Ground-state phase diagram of the hard-core lattice gas on the compressed body-centred tetragonal lattice

The infinite compressed body-centred tetragonal lattice consists of the integer points (x, y, z) with all three coordinates even or all odd, with metric R² = 2x² + 2y² + z². Each site has an occupation n = 0 or 1, and H = Σ V nᵢnⱼ − Σ μ nᵢ, counting each pair once, with couplings labelled by symmetry class. No two particles may form a pair of class 1, 2, 3 or 4.

class | R² | example | pairs per site
1 | 4 | (0,0,0) to (0,0,2) | 1
2 | 5 | (0,0,0) to (1,1,1) | 4
3 | 8 | (0,0,0) to (2,0,0) | 2
4 | 12 | (0,0,0) to (2,0,2) | 4
6 | 16 | (0,0,0) to (2,2,0), Δz = 0 | 2
6′ | 16 | (0,0,0) to (0,0,4), Δz = ±4 | 1

Bound the ground-state energy per site, E₀, for all real V₆, V₆′ and μ.

With spatial averages θ = ⟨n⟩ and P = ⟨nᵢnⱼ⟩, the energy per site is E = −μθ + 2V₆P₆ + V₆′P₆′. An inequality that holds in every state of a small cluster can be averaged over all the cluster's symmetry images. That makes it a linear constraint on these moments in any configuration, periodic or not. Below, a, b, c, … are the values on a cluster's sites, in order, and brackets give the classes of their pairs.

On the pair a (0,0,0), b (2,2,0) [in class 6], L₁ = ⟨a(1−b)⟩ = θ − P₆ ≥ 0.
On (0,0,0), (0,0,4) [in class 6′], L₂ = ⟨b(1−a)⟩ = θ − P₆′ ≥ 0.
On the 9-site cluster a (0,0,−2), b (1,−1,−1), c (1,1,−1), d (0,0,0), e (2,0,0), f (1,−1,1), g (1,1,1), k (0,0,2), l (2,0,2), add these lines, whose means follow the arrows:
  a − (b + c + d + e + f + g + l) → −6θ
  −2ak → −2P₆′
  bl + cl − (af + ag) → 0, in a further class 5, with R² = 13
Over 18 allowed states the least sum is −1, so L₃ = 1 − 6θ − 2P₆′ ≥ 0.
On a (1,1,−1), b (0,0,0), c (2,0,0), d (0,2,0), e (2,2,0), f (1,−1,1), g (−1,1,1), k (1,1,1), l (3,1,1), m (0,0,2), o (2,0,2), p (0,2,2), r (2,2,2), s (1,1,3), add:
  −(a + g + l + s) − 2(b + c + f + k + m + o) → −16θ
  2(fg + fl) + be + cd + mr + op → 8P₆
  am + ao + bs + cs − (ap + ar + ds + es) → 0, in class 5
  bl + cg + go + lm − (dl + eg + gr + lp) → 0, in a further class 8, with R² = 21
Over 56 allowed states the least sum is −2, so L₄ = 1 − 8θ + 4P₆ ≥ 0.

These, with the obvious P₆ ≥ 0 and P₆′ ≥ 0, enclose a polytope with 6 vertices. As E is linear, its least value at a vertex bounds E₀ from below.

vertex | k with Lₖ = 0 | θ | P₆ | P₆′ | E
I | 1, 2 | 0 | 0 | 0 | 0
II | 1, 3 | 1/6 | 1/6 | 0 | (2V₆ − μ)/6
III | 3, 4 | 1/6 | 1/12 | 0 | (V₆ − μ)/6
IV | 1, 2, 3 | 1/8 | 1/8 | 1/8 | (2V₆ + V₆′ − μ)/8
V | 2, 3, 4 | 1/8 | 0 | 1/8 | (V₆′ − μ)/8
VI | 4 | 1/8 | 0 | 0 | −μ/8

Periodic structures realize these:
I: the empty lattice.
II: particles only where 3x + 3y + 2z ≡ 0 mod 12 (6-site cell, space group Cmmm).
III: particles only where x − y − 4z ≡ 0 mod 12 (6-site cell, space group C2/m).
IV: particles only at (0,0,0), with periods (2,2,0), (2,−2,0), (0,0,4) (8-site cell, space group P4/mmm).
V: particles only at (0,0,0), with periods (0,0,4), (2,2,2), (2,−2,2) (8-site cell, space group I4/mmm).
VI: particles only where 5x + y − 2z ≡ 0 mod 16 (8-site cell, space group C2/m).

As all 6 are realized, the bound is always exact. A realized vertex is a ground state wherever no adjacent vertex (in brackets) is lower:
I: 2V₆ ≥ μ (II), 2V₆ + V₆′ ≥ μ (IV), V₆′ ≥ μ (V), μ ≤ 0 (VI).
II: μ ≥ 2V₆ (I), V₆ ≤ 0 (III), 3V₆′ + μ ≥ 2V₆ (IV).
III: V₆ ≥ 0 (II), 3V₆′ + μ ≥ 4V₆ (V), μ ≥ 4V₆ (VI).
IV: μ ≥ 2V₆ + V₆′ (I), 2V₆ ≥ 3V₆′ + μ (II), V₆ ≤ 0 (V).
V: μ ≥ V₆′ (I), 4V₆ ≥ 3V₆′ + μ (III), V₆ ≥ 0 (IV), V₆′ ≤ 0 (VI).
VI: μ ≥ 0 (I), 4V₆ ≥ μ (III), V₆′ ≥ 0 (V).

The last table starts from the box in which each moment has its own range, and admits the Lₖ by cluster size. It counts the region's vertices and those that a structure realizes. The searches whose results were kept took 0.2 s, with candidate clusters and inequalities already listed.

inequalities | vertices | realized | relative volume
none | 8 | 1 | 1060
up to 2 sites | 5 | 1 | 354
up to 9 sites | 5 | 4 | 1.08
up to 14 sites | 6 | 6 | 1.00